Closed-walk bounds for the Γ-matrix Kitaev model on the orthorhombic lattice, K = (2, 1, 3)

Eight-level systems, each with seven anticommuting Hermitian matrices Γ that square to 1, sit on the infinite orthorhombic lattice (a simple cubic lattice with one coupling for each axis). Its 3D cell has one site (A), and A(1,0,0) is A shifted by (1,0,0) cells. Each cell's three bonds form three symmetry classes:
class 1, K₁ = 2: A–A(1,0,0) (making chains)
class 2, K₂ = 1: A–A(0,1,0) (making chains)
class 3, K₃ = 3: A–A(0,0,1) (making chains)
A site uses a different Γ for each of its bonds in H = Σ K ΓᵢΓⱼ. Bound the ground-state energy per site, e, without assuming a flux sector.

Bounds are rounded outwards (lower ones down, upper ones up). Gaps come from the printed bounds.

Kitaev's mapping turns H into free Majorana fermions with conserved bond signs uᵢⱼ = −uⱼᵢ = ±1. For the best signs, e = −⟨|ε|⟩/2, averaged over the eigenvalues ε of Mᵢⱼ = iKuᵢⱼ. Row sums show |ε| ≤ 12. The moments μₙ = ⟨εⁿ⟩ count closed walks, and odd loops cancel against their reverses. Let w₁, w₂, w₃ be the mean product of iu around these loops, from −1 (π flux) to 1:
w₁: A–A(1,0,0)–A(1,0,1)–A(0,0,1), one square a cell
w₂: A–A(0,1,0)–A(0,1,1)–A(0,0,1), one square a cell
w₃: A–A(1,0,0)–A(1,1,0)–A(0,1,0), one square a cell
With ΣK² = 28 at A,
  μ₂ = 28
  μ₄ = 1372 + 288w₁ + 72w₂ + 32w₃
  μ₆ = 80008 + 37152w₁ + 9936w₂ + 4896w₃ + 13848v
where −1 ≤ v ≤ 1 averages the 22 further loops a cell that 6 steps can trace.

Cauchy–Schwarz gives e ≥ −√μ₂/2 ≥ −2.6458. An even polynomial that touches t = |ε| from above at 5 and 7 uses more:
  219275 + 19371t² − 183t⁴ + t⁶ − 120960t = (t − 5)²(t − 7)²(179 + 24t + t²) ≥ 0.
Averaging gives 120960⟨|ε|⟩ ≤ 590595 − 15552w₁ − 3240w₂ − 960w₃ + 13848v, which is at most 624195, at w₁ = −1, w₂ = −1, w₃ = −1 and v = 1. So e ≥ −13871/5376 > −2.5802.

For a trial sector, take u = 1 along each bond as listed, but −1 on A–A(1,0,0) and A(0,1,0)–A(0,1,1), repeated by (1,1,0), (1,−1,0) and (0,0,1). Then w₁ = −1, w₂ = −1 and w₃ = −1, and this sector has μ₄ = 980 and μ₆ = 38416. Hölder's inequality gives e ≤ −√(μ₂³/μ₄)/2 ≤ −2.3664, and polynomials under |ε| of degree 8 and 32 give −2.5024 and −2.5415. An uncertified band sum is −2.5421.

Any even polynomial above |ε| on [0, 12] bounds e from below once every loop is given its worst flux. A linear program picks one of each degree, and Sturm's theorem checks it. The last two columns describe the uncertified optimum, and like the gap they use the loop relations.
degree | loop types | e ≥ | with loop relations | relative gap to −2.5415 | touches at t | w₁, w₂, w₃
2 | 0 | −2.6458 | −2.6458 | 4.1% | 5.3 | –
4 | 3 | −2.6141 | −2.6141 | 2.9% | 5.1, 12.0 | −1, −1, −1
6 | 13 | −2.5785 | −2.5557 | 0.56% | 3.8, 6.5 | −1.00, −1.00, −1.00
8 | 67 | −2.5785 | −2.5534 | 0.47% | 3.6, 6.4, 12.0 | −1, −1, −1
The 1602 loop relations at degree 8 are among the linear inequalities that follow when two loops' signs fix that of a third.

The best lower bound is the table's entry for degree 8 with loop relations, from a separate polynomial that isn't printed. So −2.5534 ≤ e ≤ −2.5415. At degree 8 with the loop relations, w₁ ≥ −0.84 would force e ≥ −2.5406, so over 92% of those squares have π flux; and w₂ ≥ −0.42 would force e ≥ −2.5413, so over 71% of those squares have π flux; and w₃ ≥ −0.1 would force e ≥ −2.5413, so over 55% of those squares have π flux.